Two-mode Dicke model of 2 + 10 qubits

Qubits with Pauli matrices X, Y, Z form groups of N = 2 and 10, and Σₛ sums over group s. They couple to two untruncated modes through q = a + a†, q′ = b + b† and yₛ = ΣₛXᵢ/√Nₛ. In units of a's quantum,
H = a†a + b†b + 0.5Σ₁Zᵢ + Σ₂Zᵢ + 0.6qy₁ + 0.4qy₂ − 0.25q′y₁ + 0.6q′y₂.
Enclose the ground energy E over all spin sectors, and ⟨q²⟩.

Bounds are rounded outwards (lower ones down, upper ones up), and product states' energies are rounded up. Gaps come from the printed numbers.

With |A|² = A†A, a†a = |a − a†|²/4 + q²/4 − 1/2, so the commuting coordinates x = (q, q′, y₁, y₂) have the potential xᵀKx/4, with K = [1, 0, 1.2, 0.8; 0, 1, −0.5, 1.2; 1.2, −0.5, 0, 0; 0.8, 1.2, 0, 0]. The qubits' splittings are Δ = 1, 2. If each group were an oscillator (Holstein–Primakoff), the squared frequencies would be the eigenvalues of diag(1, 1, 1, 2)(K + diag(0, 0, 1, 2)), so z⁴ − 7z³ + 9.15z² + 3.77z − 0.1488 = 0 and z ≈ −0.356, 0.0364, 2.28, 5.04. A negative root means that ⟨X⟩ = 0 is unstable at large N, so there is no estimate. A product state with ⟨X⟩ = 0.887, 0.526, and each mode in its best Gaussian state, gives E ≤ −11.445. Ritz's method on 16368 permutation-symmetric states about ⟨X⟩ = 0 gives E ≤ −11.698, a gain of C ≈ 0.253.

From below, subtract |A|²/4 for one operator A on each mode and each qubit, as if the ground state were a Gaussian in x.
For a: A = (a − a†) + 0.76q − 0.13q′ + 0.95y₁ + 0.38y₂. Its commutator leaves (0.76 − 1)/2 = −0.12.
For b: A = (b − b†) − 0.13q + 0.78q′ − 0.22y₁ + 0.52y₂. Its commutator leaves (0.78 − 1)/2 = −0.11.
For a qubit of group 1: A = −icY + 1.49(X − y₁/√2) + (0.44q − 0.1q′ + 1.09y₁ − 0.05y₂)/√2. Its own X has the weight 1.49 + (1.09 − 1.49)/2 = 1.29, so c = 1/1.29 ≈ 0.77519 makes the commutator supply 0.5Z. In the sum over the group, Σ(X − y/√N)² = N − y² and its cross terms cancel, so the group costs 2(c² + 1.49²)/4 ≤ 1.411.
For a qubit of group 2: A = −icY + 1.55(X − y₂/√10) + (0.43q + 0.59q′ − 0.13y₁ + 1.39y₂)/√10. Its own X has the weight 1.55 + (1.39 − 1.55)/10 = 1.534, so c = 2/1.534 ≈ 1.3038, and the cost is 10(c² + 1.55²)/4 ≤ 10.256.
Let W's rows be the linear forms in x that end each A. What is left of K is
K + diag(0, 0, 1.49², 1.55²) − WᵀW = [0.027, −0.0095, 0.0257, 0.0031; −0.0095, 0.0166, −0.0192, 0.0187; 0.0257, −0.0192, 0.0642, −0.0114; 0.0031, 0.0187, −0.0114, 0.0531].
That is positive semidefinite, with the nonzero pivots 0.027, 0.013, 0.032, 0.023, so E ≥ −0.12 − 0.11 − 1.411 − 10.256 = −11.897.

With more digits, and with parts of W left out:
restriction | lower bound | gap/C | time
no x in the modes' A (adiabatic) | −12.446 | 3.0 | 20 ms
W diagonal | −13.481 | 7.0 | 20 ms
no q or q′ in the qubits' A | −12.342 | 2.5 | 20 ms
no y in the modes' A | −12.127 | 1.7 | 20 ms
no restriction | −11.841 | 0.57 | 20 ms

Re-optimized squares give H + 0.05q² ≥ −11.563 and H − 0.05q² ≥ −12.419. Subtracting E ≤ −11.698 and dividing shows 2.7 ≤ ⟨q²⟩ ≤ 14.42 in the ground state, where a's vacuum has 1.

With one thing changed, and C taken afresh in each row:
change | product state's ⟨X⟩ | its energy | oscillator estimate | E | gap/C
mode–qubit couplings × 0.25 | 0, 0 | −11.000000 | −11.024747 | [−11.024591, −11.024535] | 0.0023
× 0.5 | 0, 0 | −11.0000 | −11.1100 | [−11.1062, −11.1049] | 0.012
× 0.75 | 0, 0 | −11.000 | unstable | [−11.283, −11.270] | 0.048
× 1.5 | 0.983, 0.919 | −17.480 | unstable | [−17.755, −17.519] | 6.1
× 2 | 0.995, 0.975 | −28.564 | unstable | [−28.753, −28.577] | 14
each N × 4 | 0.887, 0.526 | −45.782 | unstable | [−46.172, −45.967] | 1.1
each N × 20 | 0.887, 0.526 | −228.914 | unstable | [−229.300, −229.093] | 1.2